Contact forces on a line: energy bounds for AAAABB with masses 1 : 2

Particles on a continuous line, at zero total momentum, have H = Σpᵢ²/2mᵢ − Σgᵢⱼ δ(xᵢ − xⱼ), with ħ = 1, masses m_A = 1 and m_B = 2, and couplings g_AA = 0, g_AB = 1 and g_BB = 0. Like particles are bosons. Bound the bottom E of the spectrum of AAAABB, and test its stability.

Bounds given as decimals are rounded outwards (lower ones down, upper ones up), and decimal values of ε down. Percentages come from the printed numbers.

Pairs. If the kinetic energy is shared out as Σaᵢⱼpᵢⱼ², with pᵢⱼ conjugate to xᵢ − xⱼ, each attractive pair contributes at least −g²/4a. With μ the reduced mass, the naive a = 1/(10μ) drops the pairs' overall motion, and Hall and Post's a = (mᵢ + mⱼ)/(2μΣm) does not. Their optimized version also mixes spectators' momenta into each pᵢⱼ (particles are numbered alphabetically). Percentages are gaps to the best upper bound, relative to its size.
The attractive pairs AB get a = 3/20 and E ≥ 8 × (−5/3) = −40/3 (256%), or a = 9/32 and E ≥ 8 × (−8/9) = −64/9 (90%). With p₁₅ = (p₁ − p₅)/2 − (53/222)(p₂ + p₃ + p₄) − (29/222)p₆, the shares can be a = 0.4578, rounded down, and E ≥ −4.369 (17%).

Orderings. Cut space into the orderings of the particles, and split each contact's g into shares y and y′ for the two orderings that meet there. In one ordering, give the particles numbers u that step up by y from left to right. Completing the squares |∂ᵢΨ + 2mᵢuᵢΨ|², with Σmu shifted to 0, absorbs those shares and leaves the energy ε = −2[Σmu² − (Σmu)²/Σm], so E ≥ min ε. One choice is y = g/2. Another is Barta's, 2mᵢuᵢ = −∂ᵢ ln ψ for ψ = exp(−Σκᵢⱼ|xᵢ − xⱼ|) with κ = μg, and then ε is ψ's local energy. Mirror images are counted together.
Here κ = 0 (AA), 2/3 (AB) and 0 (BB).
ordering | ε for y = g/2 | 2mu from ψ | its ε
AAAABB | −1 | −4/3, −4/3, −4/3, −4/3, 8/3, 8/3 | −64/9
AAABAB | −23/4 | −4/3, −4/3, −4/3, 4/3, 0, 8/3 | −44/9
AAABBA | −7/4 | −4/3, −4/3, −4/3, 4/3, 4/3, 4/3 | −40/9
AABAAB | −5 | −4/3, −4/3, 0, 0, 0, 8/3 | −32/9
AABABA | −31/4 | −4/3, −4/3, 0, 0, 4/3, 4/3 | −28/9
AABBAA | −2 | −4/3, −4/3, 0, 0, 4/3, 4/3 | −32/9
ABAAAB | −15/4 | −4/3, −4/3, 0, 0, 0, 8/3 | −28/9
ABAABA | −6 | −4/3, −4/3, 0, 0, 4/3, 4/3 | −8/3
BAAAAB | −2 | −8/3, 0, 0, 0, 0, 8/3 | −32/9
Halving is limited by AABABA, where u = (0, 0, 1/2, 1, 3/2, 2) and E ≥ −2[10 − 7²/8] = −31/4 (107%). Barta's choice is limited by AAAABB, and gives E ≥ −64/9 (90%).

Best shares. Maximizing min ε, with y + y′ ≥ g at each contact, is a convex problem, whose solution is rounded here. The last column compares its multipliers with the orderings' probabilities in the best one-term trial state, each rounded so that they add up to 1.
ordering | y | ε | probability
AAAABB | 0, 0, 0, 0.97, 0 | −3.764 | 0.081 / 0.054
AAABAB | 0, 0, 0.72, 0.03, 0.47 | −3.793 | 0.108 / 0.087
AAABBA | 0, 0, 0.84, 0, 0.53 | −3.806 | 0.178 / 0.168
AABAAB | 0, 0.51, 0.28, 0, 0.56 | −3.805 | 0.116 / 0.114
AABABA | 0, 0.59, 0.16, 0.31, 0.44 | −3.812 | 0.198 / 0.221
AABBAA | 0, 0.69, 0, 0.69, 0 | −3.809 | 0.111 / 0.118
ABAAAB | 0.31, 0.49, 0, 0, 0.63 | −3.761 | 0.096 / 0.107
ABAABA | 0.37, 0.41, 0, 0.41, 0.37 | −3.779 | 0.086 / 0.103
BAAAAB | 0.69, 0, 0, 0, 0.69 | −3.809 | 0.026 / 0.028
So E ≥ −3.812, and with six decimals in y, E ≥ −3.796 (1.4%, 0.09 s).

Upper bounds. The state exp(−Σ c × gap between neighbours) is continuous if each rate c depends only on the two groups that the gap separates, and an ordering then has weight Π1/c, as does its mirror image.
Barta's ψ has c = 4/3 (A|AAABB), 8/3 (B|AAAAB), 8/3 (AA|AABB), 8/3 (AB|AAAB), 16/3 (BB|AAAA), 4 (AAA|ABB) and 8/3 (AAB|AAB), and the weighted mean of its ε gives E ≤ −3.676. Rates (1.4, 2.7, 2.7, 2.9, 4.7, 3.8, 2.9) give −3.723, and a sum of six such terms gives −3.743 (8.2 s).

Result. The same method bounds the fragments, whose energies are the break-up thresholds. For the whole cluster, −3.796 ≤ E ≤ −3.743. The thresholds obey E(AAABB) ≥ −2.713, E(AABB) + E(AA) ≥ −1.693, E(AAAAB) ≥ −1.430 and E(AAAB) + E(AB) ≥ −1.387, and the rest are no lower than the last, so AAAABB is stable by at least 1.0.